Magnetization curves of an Ising model on the pyrochlore lattice, with J₁, J₂, J₃ and J₃′

The infinite pyrochlore lattice has sites (0,0,0), (1,1,0), (1,0,1), (0,1,1), repeated with periods (2,2,0), (2,0,2) and (0,2,2), with metric R² = x² + y² + z². Each site has a spin σ = ±1, and H = Σ J σᵢσⱼ, counting each pair once, with couplings labelled by symmetry class.

class | R² | example | pairs per site
1 | 2 | (0,0,0) to (1,1,0) | 3
2 | 6 | (0,0,0) to (2,−1,1) | 6
3 | 8 | (0,0,0) to (−2,2,0), no site at its midpoint | 3
3′ | 8 | (0,0,0) to (2,2,0), a site at its midpoint | 3

Bound the least energy per site E₀ at each magnetization M from 0 to 1/3, for (J₁, J₂, J₃, J₃′) = (5, 3, −1, 4).

With spatial averages M = ⟨σ⟩ and C = ⟨σᵢσⱼ⟩, the energy per site is E = 3J₁C₁ + 6J₂C₂ + 3J₃C₃ + 3J₃′C₃′. An inequality that holds in every state of a small cluster can be averaged over all the cluster's symmetry images. That makes it a linear constraint on these moments in any configuration, periodic or not. Below, a, b, c, … are the values on a cluster's sites, in order, and brackets give the classes of their pairs. Coexisting domains of two structures attain the chord between their points (M, E). Kanamori's method proves a chord to be E₀ by writing E minus the chord as a sum of nonnegative terms.

For (5, 3, −1, 4), E = 15C₁ + 18C₂ − 3C₃ + 12C₃′. A search of periodic cells suggests these structures, with moments (M, C₁, C₂, C₃, C₃′):
I: σ = −1 only at (0,0,0), (1,1,0), (−2,2,0), (−1,3,0), (1,0,1), (0,1,1), (3,2,1), (2,3,1), (0,−2,2), (−2,0,2), (3,1,2), (1,3,2), (0,−1,3), (−1,0,3), (2,1,3), (1,2,3), with periods (4,4,0), (4,0,4), (0,4,4) (32-site cell); (0, 0, 0, 1, −1); E = −15
II: σ = −1 only at (0,0,0), (1,1,0), (−2,2,0), (−1,3,0), (0,1,1), (2,3,1), (0,−2,2), (−2,0,2), (3,1,2), (1,3,2), (0,−1,3), (2,1,3), with periods (4,4,0), (4,0,4), (0,4,4) (32-site cell); (1/4, 0, 0, 1, −1/2); E = −9
III: σ = −1 only at (2,0,−2), (3,1,−2), (0,2,−2), (1,3,−2), (0,0,0), (−2,2,0), (3,3,0), (1,5,0), (0,1,1), (−1,2,1), (2,3,1), (1,4,1), (1,−2,3), (0,−1,3), (3,0,3), (2,1,3), with periods (4,4,0), (4,−4,0), (2,0,6) (48-site cell); (1/3, 1/9, −1/9, 5/9, −1/3); E = −6

On the pair a (0,0,0), b (2,2,0) [in class 3′], L₁ = ⟨(1−a)(1−b)⟩ = 1 − 2M + C₃′ ≥ 0.
On the 5-site cluster a (1,1,0), b (2,2,0), c (1,0,1), d (3,2,1), e (2,0,2) [ab, ac, bd, ce in class 1; ad, ae, bc, de in 2; be, cd in 3], ⟨(a−b−c+d+e)²⟩ = 5 − 8C₁ + 8C₂ − 4C₃ ≥ 1, as the sum is odd, so L₂ = 1 − 2C₁ + 2C₂ − C₃ ≥ 0.
On the octahedron a (2,1,−1), b (1,2,−1), c (0,0,0), d (2,2,0), e (1,0,1), f (0,1,1) [ab, ad, bd, ce, cf, ef in 1; ac, ae, bc, bf, de, df in 2; af, be, cd in 3′], ⟨(a+b+c+d+e+f−1)²⟩ = 7 − 12M + 12C₁ + 12C₂ + 6C₃′ ≥ 1, so L₃ = 1 − 2M + 2C₁ + 2C₂ + C₃′ ≥ 0.
Chord I–II is exact, as E − (24M − 15) = (15/4)L₁ + (3/4)L₂ + (33/4)L₃ + (9/4)(1 − C₃) ≥ 0.
On a (2,1,−1), b (1,2,−1), c (0,0,0), d (1,1,0), e (2,2,0), f (1,0,1), g (0,1,1) [ab, ad, ae, bd, be, cd, cf, cg, de, df, dg, fg in 1; ac, af, bc, bg, ef, eg in 2; ag, bf, ce in 3′], ⟨(a+b+c+d+e+f+g−2)²⟩ = 11 − 28M + 24C₁ + 12C₂ + 6C₃′ ≥ 1, so L₄ = 5 − 14M + 12C₁ + 6C₂ + 3C₃′ ≥ 0.
Chord II–III is exact, as E − (36M − 18) = 6L₁ + 3L₂ + (3/2)L₃ + (3/2)L₄ ≥ 0.

So in a field, with energy E − hM, M = 0 for 0 < h < 24 and M = 1/4 for 24 < h < 36. A linear program at fixed M also bounds E₀, starting from the range that the one-site moment leaves each term alone (Fréchet's inequalities). The table gives its bound at the M of I, II and III as larger clusters are admitted, and the worst gap there, relative to the 15 by which I beats a random arrangement with the same M, which has E = 0.

M | 0 | 1/4 | 1/3 | gap
each term alone (Fréchet) | −48 | −51/2 | −18 | 220%
plus L on ≤ 5 sites | −48 | −51/2 | −18 | 220%
plus L on ≤ 6 sites | −15 | −9 | −7 | 6.7%
plus L on ≤ 7 sites | −15 | −9 | −6 | 0

The searches whose results were kept took 0.4 s, with candidate clusters and inequalities already listed.